Bazley against Temple for masses 1, 1 and 10 and charges −1, −1 and 4

In the 3D continuum (ħ = 1), three particles with masses 1, 1 and 10 and charges −1, −1 and 4 have
H = p₁²/2 + p₂²/2 + p₃²/20 + 1/r₁₂ − 4/r₁₃ − 4/r₂₃.
E is the bottom of the spectrum at zero total momentum, with no exchange symmetry imposed.

Final and intermediate bounds are rounded outwards (lower ones down, upper ones up). Gaps come from the printed bounds.

1. Bazley's projection. Dropping p₃²/20 leaves the masses 1 and 1 around a fixed centre. Without 1/r₁₂ the ground state is exp(−4r₁₃ − 4r₂₃), at −8 − 8 = −16, and the next level is 6 higher. That alone gives E ≥ −16. The bare ground state has ⟨r₁₂⟩ = 35/(16·4) = 35/64, so by Cauchy–Schwarz 1/r₁₂ is at least 1/(35/64) times its projector. That lifts this one state and leaves the next level where it is.
E ≥ −16 + min(1/(35/64), 6) = −496/35 ≥ −14.172. It also shows that H's second level is at least −10.

2. Unscreened exponents. For ψ = exp(−3.64r₁₃ − 3.64r₂₃),
Hψ/ψ = −14.57456 + 0.004/r₁₃ + 0.004/r₂₃ + 1/r₁₂ − 1.32496·cos θ, with θ the angle at 3.
1/r₁₃ has mean and standard deviation 3.64, and 1/r₂₃ has 3.64; cos θ has mean 0 and variance 1/3. These are independent.
⟨1/r₁₂⟩ = 5·3.64/8 = 2.275
⟨1/r₁₂²⟩ = 2·3.64²/3 ≈ 8.83307, so Var(1/r₁₂) ≈ 3.6574
⟨1/(r₁₂r₁₃)⟩ = ⟨1/(r₁₂r₂₃)⟩ = 3·3.64²/4 = 9.9372, so each covariance is about 1.6562
⟨cos θ/r₁₂⟩ = 3.64/8 = 0.455
H's mean is −14.57456 + 0.004·3.64 + 0.004·3.64 + 2.275, between −12.271 and −12.270, so E ≤ −12.270. Its variance, about (0.004·3.64)² + (0.004·3.64)² + 1.32496²/3 + 3.6574 + 0.008·1.6562 + 0.008·1.6562 − 2.64992·0.455, is at most 3.064.
Temple's inequality, mean − variance/(second level − mean), gives E ≥ −12.271 − 3.064/(12.270 − 10) ≥ −13.621.

3. Screened exponents. For ψ = exp(−3.4r₁₃ − 3.4r₂₃),
Hψ/ψ = −12.716 − 0.26/r₁₃ − 0.26/r₂₃ + 1/r₁₂ − 1.156·cos θ.
1/r₁₃ has mean and standard deviation 3.4, and 1/r₂₃ has 3.4.
⟨1/r₁₂⟩ = 5·3.4/8 = 2.125
⟨1/r₁₂²⟩ = 2·3.4²/3 ≈ 7.70667, so Var(1/r₁₂) ≈ 3.1910
⟨1/(r₁₂r₁₃)⟩ = ⟨1/(r₁₂r₂₃)⟩ = 3·3.4²/4 = 8.67, so each covariance is about 1.445
⟨cos θ/r₁₂⟩ = 3.4/8 = 0.425
H's mean is −12.716 − 0.26·3.4 − 0.26·3.4 + 2.125, or −12.359, so E ≤ −12.359. Its variance, about (0.26·3.4)² + (0.26·3.4)² + 1.156²/3 + 3.1910 − 0.52·1.445 − 0.52·1.445 − 2.312·0.425, is at most 2.714.
Temple's inequality gives E ≥ −12.359 − 2.714/(12.359 − 10) ≥ −13.510.

4. Retuned exponents, aimed at Temple's bound. For ψ = exp(−3.5r₁₃ − 3.5r₂₃),
Hψ/ψ = −13.475 − 0.15/r₁₃ − 0.15/r₂₃ + 1/r₁₂ − 1.225·cos θ.
1/r₁₃ has mean and standard deviation 3.5, and 1/r₂₃ has 3.5.
⟨1/r₁₂⟩ = 5·3.5/8 = 2.1875
⟨1/r₁₂²⟩ = 2·3.5²/3 ≈ 8.16667, so Var(1/r₁₂) ≈ 3.3815
⟨1/(r₁₂r₁₃)⟩ = ⟨1/(r₁₂r₂₃)⟩ = 3·3.5²/4 = 9.1875, so each covariance is about 1.5313
⟨cos θ/r₁₂⟩ = 3.5/8 = 0.4375
H's mean is −13.475 − 0.15·3.5 − 0.15·3.5 + 2.1875, between −12.338 and −12.337, so E ≤ −12.337. Its variance, about (0.15·3.5)² + (0.15·3.5)² + 1.225²/3 + 3.3815 − 0.3·1.5313 − 0.3·1.5313 − 2.45·0.4375, is at most 2.443.
Temple's inequality gives E ≥ −12.338 − 2.443/(12.337 − 10) ≥ −13.384.

Result: −13.384 ≤ E ≤ −12.359. Relative to the trial state's total binding, 12.359, the gaps are 29.5% (no repulsion), 14.7% (Bazley), 10.2% (Temple, unscreened exponents), 9.3% (Temple, screened exponents) and 8.3% (Temple, retuned exponents). A large basis gives −12.398 (uncertified), 0.986 above the lower bound and 0.039 below the upper. By Eckart's inequality, the ground state's weight in exp(−3.4r₁₃ − 3.4r₂₃) is at least (12.359 − 10)/(13.384 − 10) ≥ 0.69.

Second case. Three particles with masses 1, 1 and 20 and charges −1, −1 and 4 have
H = p₁²/2 + p₂²/2 + p₃²/40 + 1/r₁₂ − 4/r₁₃ − 4/r₂₃.

1. Bazley's projection. Dropping p₃²/40 leaves the masses 1 and 1 around a fixed centre. Without 1/r₁₂ the ground state is exp(−4r₁₃ − 4r₂₃), at −8 − 8 = −16, and the next level is 6 higher. That alone gives E ≥ −16. The bare ground state has ⟨r₁₂⟩ = 35/(16·4) = 35/64, so by Cauchy–Schwarz 1/r₁₂ is at least 1/(35/64) times its projector.
E ≥ −16 + min(1/(35/64), 6) = −496/35 ≥ −14.172. It also shows that H's second level is at least −10.

2. Unscreened exponents. For ψ = exp(−3.81r₁₃ − 3.81r₂₃),
Hψ/ψ = −15.241905 + 0.0005/r₁₃ + 0.0005/r₂₃ + 1/r₁₂ − 0.725805·cos θ, with θ the angle at 3.
1/r₁₃ has mean and standard deviation 3.81, and 1/r₂₃ has 3.81; cos θ has mean 0 and variance 1/3. These are independent.
⟨1/r₁₂⟩ = 5·3.81/8 = 2.38125
⟨1/r₁₂²⟩ = 2·3.81²/3 = 9.6774, so Var(1/r₁₂) ≈ 4.0070
⟨1/(r₁₂r₁₃)⟩ = ⟨1/(r₁₂r₂₃)⟩ = 3·3.81²/4 ≈ 10.8871, so each covariance is about 1.8145
⟨cos θ/r₁₂⟩ = 3.81/8 = 0.47625
H's mean is −15.241905 + 0.0005·3.81 + 0.0005·3.81 + 2.38125, between −12.857 and −12.856, so E ≤ −12.856. Its variance, about (0.0005·3.81)² + (0.0005·3.81)² + 0.725805²/3 + 4.0070 + 0.001·1.8145 + 0.001·1.8145 − 1.45161·0.47625, is at most 3.495.
Temple's inequality, mean − variance/(second level − mean), gives E ≥ −12.857 − 3.495/(12.856 − 10) ≥ −14.081.

3. Screened exponents. For ψ = exp(−3.5r₁₃ − 3.5r₂₃),
Hψ/ψ = −12.8625 − 0.325/r₁₃ − 0.325/r₂₃ + 1/r₁₂ − 0.6125·cos θ.
1/r₁₃ has mean and standard deviation 3.5, and 1/r₂₃ has 3.5.
⟨1/r₁₂⟩ = 5·3.5/8 = 2.1875
⟨1/r₁₂²⟩ = 2·3.5²/3 ≈ 8.16667, so Var(1/r₁₂) ≈ 3.3815
⟨1/(r₁₂r₁₃)⟩ = ⟨1/(r₁₂r₂₃)⟩ = 3·3.5²/4 = 9.1875, so each covariance is about 1.5313
⟨cos θ/r₁₂⟩ = 3.5/8 = 0.4375
H's mean is −12.8625 − 0.325·3.5 − 0.325·3.5 + 2.1875, or −12.95, so E ≤ −12.95. Its variance, about (0.325·3.5)² + (0.325·3.5)² + 0.6125²/3 + 3.3815 − 0.65·1.5313 − 0.65·1.5313 − 1.225·0.4375, is at most 3.568.
Temple's inequality gives E ≥ −12.95 − 3.568/(12.95 − 10) ≥ −14.160.

4. Retuned exponents, aimed at Temple's bound. For ψ = exp(−3.68r₁₃ − 3.68r₂₃),
Hψ/ψ = −14.21952 − 0.136/r₁₃ − 0.136/r₂₃ + 1/r₁₂ − 0.67712·cos θ.
1/r₁₃ has mean and standard deviation 3.68, and 1/r₂₃ has 3.68.
⟨1/r₁₂⟩ = 5·3.68/8 = 2.3
⟨1/r₁₂²⟩ = 2·3.68²/3 ≈ 9.02827, so Var(1/r₁₂) ≈ 3.7383
⟨1/(r₁₂r₁₃)⟩ = ⟨1/(r₁₂r₂₃)⟩ = 3·3.68²/4 = 10.1568, so each covariance is about 1.6928
⟨cos θ/r₁₂⟩ = 3.68/8 = 0.46
H's mean is −14.21952 − 0.136·3.68 − 0.136·3.68 + 2.3, between −12.921 and −12.920, so E ≤ −12.920. Its variance, about (0.136·3.68)² + (0.136·3.68)² + 0.67712²/3 + 3.7383 − 0.272·1.6928 − 0.272·1.6928 − 1.35424·0.46, is at most 2.849.
Temple's inequality gives E ≥ −12.921 − 2.849/(12.920 − 10) ≥ −13.897.

Result: −13.897 ≤ E ≤ −12.95. Relative to the trial state's total binding, 12.95, the gaps are 23.6% (no repulsion), 9.4% (Bazley), 8.7% (Temple, unscreened exponents), 9.3% (Temple, screened exponents) and 7.3% (Temple, retuned exponents). A large basis gives −12.992 (uncertified). By Eckart's inequality, the ground state's weight in exp(−3.5r₁₃ − 3.5r₂₃) is at least (12.95 − 10)/(13.897 − 10) ≥ 0.75.